Which solvable potential comes closest to the field of an exponential charge?

In the continuum in three dimensions, H = −½∇² + V(r) in atomic units, with V(r) = −1/r + (1/r + 0.02)e^(−0.04r). With n radial nodes, bound the levels (n = 0, ℓ = 0), (n = 0, ℓ = 1), (n = 1, ℓ = 1) and (n = 2, ℓ = 0) by pointwise comparison with solvable potentials. Errors, in brackets, are relative to the binding energy.

Bounds are rounded outwards (lower ones down, upper ones up). Errors and the gap come from the printed numbers.

Let U be V plus the centrifugal term. If U − W ≥ c everywhere, min–max puts each level above c plus W's level, and U − W ≤ c puts it below. Each c is proved in interval arithmetic, for rounded parameters. Only some of the forms tried are listed. On each side the last is the best, leaving aside any that barely improves on a simpler one. Errors are measured from the middle of the node count's interval.

For n = 0, ℓ = 0, U = −1/r + (1/r + 0.02)e^(−0.04r), and a validated node count gives −0.0163280 < E < −0.0163279.
- The Coulomb form, W = ½[s(s − 1)/r² − b/r], has the level ½[−b²/(2n + 2s)²]. With s = 1 and b = 0.0982: W = −0.0491/r and U − W ≥ −0.016093, tightest at r ≈ 20. Adding ½[−(0.0982/2)²] ≈ −0.001205 gives E ≥ −0.01730 (6.0%).
- The Pöschl–Teller form, W = ½[α²s(s − 1)/sinh²(αr) − α²b(b + 1) sech²(αr)], has the level ½[−α²(b − s − 2n)²] if b > s + 2n. With α = 0.021, s = 0.99 and b = 5.68: W = −0.00000218295/sinh²(0.021r) − 0.0083662992 sech²(0.021r) and U − W ≥ −0.0115062, tightest at r ≈ 10 and 33. Adding ½[−(0.021·4.69)²] ≈ −0.0048501 gives E ≥ −0.016357 (0.18%).
- From below, the search found no gain from moving s away from 1 in the Coulomb form.
- The oscillator form, W = ½[s(s − 1)/r² + b²r²], has the level ½[b(4n + 2s + 1)]. With s = 1 and b = 0.00223: W = 0.00000248645r² and U − W ≤ −0.019478, tightest at r ≈ 26. Adding ½[0.00223·3] ≈ 0.003345 gives E ≤ −0.01613 (1.2%).
- Pöschl–Teller, with α = 0.012, s = 1 and b = 16.1: W = −0.01982232 sech²(0.012r) and U − W ≤ 0.000214, tightest at r ≈ 26. Adding ½[−(0.012·15.1)²] ≈ −0.016417 gives E ≤ −0.01620 (0.78%).
The gap is 0.96%. This is how far the two best curves lie from U:
r | 6.5 | 14 | 24 | 36 | 51
probability inside r | 2% | 16% | 52% | 85% | 98%
Pöschl–Teller, below | 0.000033 | 0.000010 | 0.000014 | 0.000005 | 0.000197
Pöschl–Teller, above | 0.000314 | 0.000145 | 0.000004 | 0.000133 | 0.000749

For n = 0, ℓ = 1, U = −1/r + (1/r + 0.02)e^(−0.04r) + 1/r², and a validated node count gives −0.0142876 < E < −0.0142875.
- Coulomb, with s = 2 and b = 0.258: W = 1/r² − 0.129/r and U − W ≥ −0.012975, tightest at r ≈ 31. Adding ½[−(0.258/4)²] ≈ −0.002080 gives E ≥ −0.01506 (5.4%).
- Pöschl–Teller, with α = 0.017, s = 1.96 and b = 7.97: W = 0.0002718912/sinh²(0.017r) − 0.01033043505 sech²(0.017r) and U − W ≥ −0.0090885, tightest at r ≈ 19 and 48. Adding ½[−(0.017·6.01)²] ≈ −0.0052194 gives E ≥ −0.014308 (0.14%).
- Kratzer, with s = 5.93 and b = 1.94: W = 14.61745/r² − 0.97/r and U − W ≤ 0.000025, tightest at r ≈ 33 and ∞. Adding ½[−(1.94/11.86)²] ≈ −0.013378 gives E ≤ −0.01335 (6.6%).
- Oscillator, with s = 2 and b = 0.00194: W = 1/r² + 0.0000018818r² and U − W ≤ −0.018896, tightest at r ≈ 36. Adding ½[0.00194·5] ≈ 0.004850 gives E ≤ −0.01404 (1.7%).
- The trigonometric Rosen–Morse form, W = ½[s(s − 1)α²/sin²(αr) − bα cot(αr)], has the level ½[−b²/(2n + 2s)² + α²(n + s)²] inside a wall at π/α. With α = 0.029, s = 2.71 and b = 0.313: W = 0.00194863905/sin²(0.029r) − 0.0045385 cot(0.029r) and U − W ≤ −0.015603, tightest at r ≈ 21 and 47. Adding ½[0.07859² − (0.313/5.42)²] ≈ 0.001421 gives E ≤ −0.01418 (0.75%).

For n = 1, ℓ = 1, U = −1/r + (1/r + 0.02)e^(−0.04r) + 1/r², and a validated node count gives −0.0112725 < E < −0.0112724.
- Coulomb, with s = 2 and b = 0.441: W = 1/r² − 0.2205/r and U − W ≥ −0.01041, tightest at r ≈ 40. Adding ½[−(0.441/6)²] ≈ −0.00270 gives E ≥ −0.0132 (17%).
- Pöschl–Teller, with α = 0.015, s = 1.94 and b = 9.69: W = 0.000205155/sinh²(0.015r) − 0.01165343625 sech²(0.015r) and U − W ≥ −0.0075979, tightest at r ≈ 19 and 68. Adding ½[−(0.015·5.75)²] ≈ −0.0037195 gives E ≥ −0.011318 (0.40%).
- Kratzer, with s = 6.7 and b = 2.19: W = 19.095/r² − 1.095/r and U − W ≤ 0.00017, tightest at r ≈ 43 and 380. Adding ½[−(2.19/15.4)²] ≈ −0.01011 gives E ≤ −0.0099 (12%).
- Oscillator, with s = 2 and b = 0.00151: W = 1/r² + 0.00000114005r² and U − W ≤ −0.017399, tightest at r ≈ 55. Adding ½[0.00151·9] ≈ 0.006795 gives E ≤ −0.01060 (6.0%).
- Trigonometric Rosen–Morse, with α = 0.022, s = 2.98 and b = 0.456: W = 0.0014278968/sin²(0.022r) − 0.005016 cot(0.022r) and U − W ≤ −0.013262, tightest at r ≈ 20 and 67. Adding ½[0.08756² − (0.456/7.96)²] ≈ 0.002193 gives E ≤ −0.01106 (1.9%).

For n = 2, ℓ = 0, U = −1/r + (1/r + 0.02)e^(−0.04r), and a validated node count gives −0.010126 < E < −0.010125.
- Coulomb, with s = 1 and b = 0.445: W = −0.2225/r and U − W ≥ −0.01036, tightest at r ≈ 41. Adding ½[−(0.445/6)²] ≈ −0.00275 gives E ≥ −0.0132 (30%).
- Pöschl–Teller, with α = 0.015, s = 0.98 and b = 9.98: W = −0.000002205/sinh²(0.015r) − 0.012327795 sech²(0.015r) and U − W ≥ −0.00742, tightest at r ≈ 9.2 and 76. Adding ½[−(0.015·5)²] ≈ −0.002813 gives E ≥ −0.01024 (1.1%).
- Oscillator, with s = 1 and b = 0.00133: W = 0.00000088445r² and U − W ≤ −0.016493, tightest at r ≈ 65. Adding ½[0.00133·11] ≈ 0.007315 gives E ≤ −0.00917 (9.4%).
- Trigonometric Rosen–Morse, with α = 0.022, s = 2.07 and b = 0.362: W = 0.0005360058/sin²(0.022r) − 0.003982 cot(0.022r) and U − W ≤ −0.012493, tightest at r ≈ 13 and 81. Adding ½[0.08954² − (0.362/8.14)²] ≈ 0.003020 gives E ≤ −0.00947 (6.5%).
- Pöschl–Teller, with α = 0.0091, s = 1 and b = 20.2: W = −0.0177312772 sech²(0.0091r) and U − W ≤ 0.000003, tightest at r ≈ 59 and ∞. Adding ½[−(0.0091·15.2)²] ≈ −0.009566 gives E ≤ −0.00956 (5.6%).

By these comparisons, the step from (n = 1, ℓ = 1) up to (n = 2, ℓ = 0) is between 0.00082 and 0.00176, which proves their order.